He₂³⁺ at a bond length of 0.3: from a local energy fitted at a few configurations to a proof

An electron moves around two fixed nuclei on the z axis: A, of charge 2, at z = −0.15, and B, of charge 2, at z = 0.15. Its distances are a from A and b from B. E is the ground-state energy. In atomic units, without the constant Coulomb energy between A and B,
  H = −∇²/2 + V, with V = −2/a − 2/b.
A large variational calculation gives E ≈ −6.68594 (computed), and the continuum starts at 0. The task is to prove a lower bound without a basis set.

The configurations are |a − b| ≤ 0.3 ≤ a + b. Let c = (a² + b² − 0.09)/(2ab), the cosine of the angle between the directions to A and B. The lowest state is unique and has no nodes, so it is a function of a and b that is symmetric in a and b. With Δ = ∇²,
  |∇a|² = 1, |∇b|² = 1, ∇a·∇b = c, Δa = 2/a, Δb = 2/b.

The local energy of φ = exp(−S) is
  W = Hφ/φ = V + ΔS/2 − |∇S|²/2.
For any state ψ of this form, integration by parts gives ⟨ψ|H − W|ψ⟩ = ∫|∇ψ − ψ∇φ/φ|²/2 ≥ 0, so E ≥ inf W (Barta's inequality). Here S must be finite inside the region. It may have cusps, but no kink across a surface, which would add a delta function to W. It is easy to choose the coefficients that maximize the lowest W on a sample of configurations, but that proves nothing, since the optimum tends to push W down wherever it is not sampled. So minimize W numerically to find a counterexample, a simple configuration where W is lower, add it to the sample, and optimize again. The coefficients are rounded one at a time, optimizing the rest again. Rounding can lower W a little. The final bound is a round number just below inf W, and its gap to E comes from the printed numbers. Where W can diverge, the constraint is that its leading coefficient is not negative. Limits are for ε → 0⁺.

Take S = α(a + b) + β(a − b)⁴ + γ ln(a² + b²), for which
  W = (α − 2)/a + 4β(a − b)³/a + (α − 2)/b − 4β(a − b)³/b + 12β(a − b)² − 12βc(a − b)² + 6γ/(a² + b²) − 2γa²/(a² + b²)² − 2γb²/(a² + b²)² − 4γabc/(a² + b²)² − (α + 4β(a − b)³ + 2γa/(a² + b²))²/2 − (α − 4β(a − b)³ + 2γb/(a² + b²))²/2 − c(α + 4β(a − b)³ + 2γa/(a² + b²))(α − 4β(a − b)³ + 2γb/(a² + b²)).
The last two terms of S were picked by scanning about 17 simple ones, with constants sized from the variational wave function. That scan already optimized S over all configurations, and proved E ≥ −7.08 with
  S = 1.88(a + b) − 3(a − b)⁴ − 0.03 ln(a² + b²).
Here the coefficients are found again from a sample, and the known optimum's gap to E sets how finely to round, and when to stop.

Begin with a sample of typical configurations, drawn at random from the variational wave function and moved to the nearest points of a coarse grid:
  a = 0.75, b = 0.55 (on the side of B): W ≈ −6.303 + 3.152α + 0.01358β + 2.553γ − (1.393α + 2.093γ)² − (0.007878β + 0.05692γ)²
  a = 0.7, b = 0.6 (on the side of B): W ≈ −6.19 + 3.095α + 0.01048β + 2.602γ − (1.38α + 2.111γ)² − (0.001234β + 0.03631γ)²
  a = 0.35, b = 0.15 (on the side of B): W ≈ −19 + 9.52α + 0.107β + 22.4γ − (1.23α + 4.26γ)² − (0.0221β + 0.952γ)²
  a = 0.5, b = 0.3 (on the side of B): W ≈ −10.67 + 5.333α + 0.03733β + 7.439γ − (1.354α + 3.186γ)² − (0.01306β + 0.2401γ)²
  a = 0.375, b = 0.125 (on the side of B): W ≈ −21.333 + 10.667α − 0.11333β + 20.173γ − (1.3064α + 4.1805γ)² − (0.03385β + 0.86656γ)²
The last was added because the fit to the others overshot the computed E by too much.

Round 1. The best coefficients for the sample are about γ = −0.98, β = 17.7 and α = 3.54, and the lowest W in it is then −5.70. That is above the computed E, so W must be lower somewhere else.
A counterexample is a = 0.3 + ε, b = ε (at B), where
  εW → α − 0.108β − 2.
With these coefficients that is −0.37, so W → −∞. Add it to the sample.

Round 2. The best coefficients for the sample are about γ = −0.84, β = 11.8 and α = 3.28, and the lowest W in it is then −5.85. That is above the computed E, so W must be lower somewhere else.
A counterexample is a = 0.15, b = 0.15 (between A and B, in the midplane), where
  W = 40α/3 + 400γ/3 − 80/3.
With these coefficients that is −94.9. Add it to the sample.

Round 3. The best coefficients for the sample are about γ = −0.041, β = −3 and α = 1.89, and the lowest W in it is then −6.98.
A counterexample is a = 1/ε + 0.3, b = 1/ε (far away, on the axis, on the side of B), where
  W → −2α².
With these coefficients that is −7.14. Add it to the sample.

Round 4. The best coefficients for the sample are about γ = −0.029, β = −3.2 and α = 1.87, and the lowest W in it is then −7.02.
A counterexample is a = 0.32, b = 0.1 (on the side of B), where
  W ≈ −26.25 + 13.125α + 0.0847β + 32.041γ − (1.1619α + 4.3416γ)² − (0.034339β + 1.578γ)².
With these coefficients that is −7.12. Add it to the sample.

Round 5. The best coefficients for the sample are about γ = −0.027, β = −2.9 and α = 1.874, and the lowest W in it is then −7.03.
A counterexample is a = 0.37, b = 0.14 (on the side of B), where
  W ≈ −19.691 + 9.8456α + 0.011234β + 20.129γ − (1.2814α + 4.1757γ)² − (0.029124β + 0.87947γ)².
With these coefficients that is −7.07. Add it to the sample.

Round 6. The best coefficients for the sample are about γ = −0.025, β = −2.6 and α = 1.877, and the lowest W in it is then −7.05.
No configuration is much lower now. With S = 1.877(a + b) − 2.6(a − b)⁴ − 0.025 ln(a² + b²), the inequality W ≥ −7.09, with its denominators cleared, was verified rigorously for all configurations by Bernstein subdivision. That proves E ≥ −7.09, which leaves a gap of 0.40 to the computed E. This bound is worse than the −7.08 that the scan had already proved. Without rounding, the lowest W in the sample could reach −7.05 (computed). So no coefficients can give more than about that, and the rest of the gap needs more terms.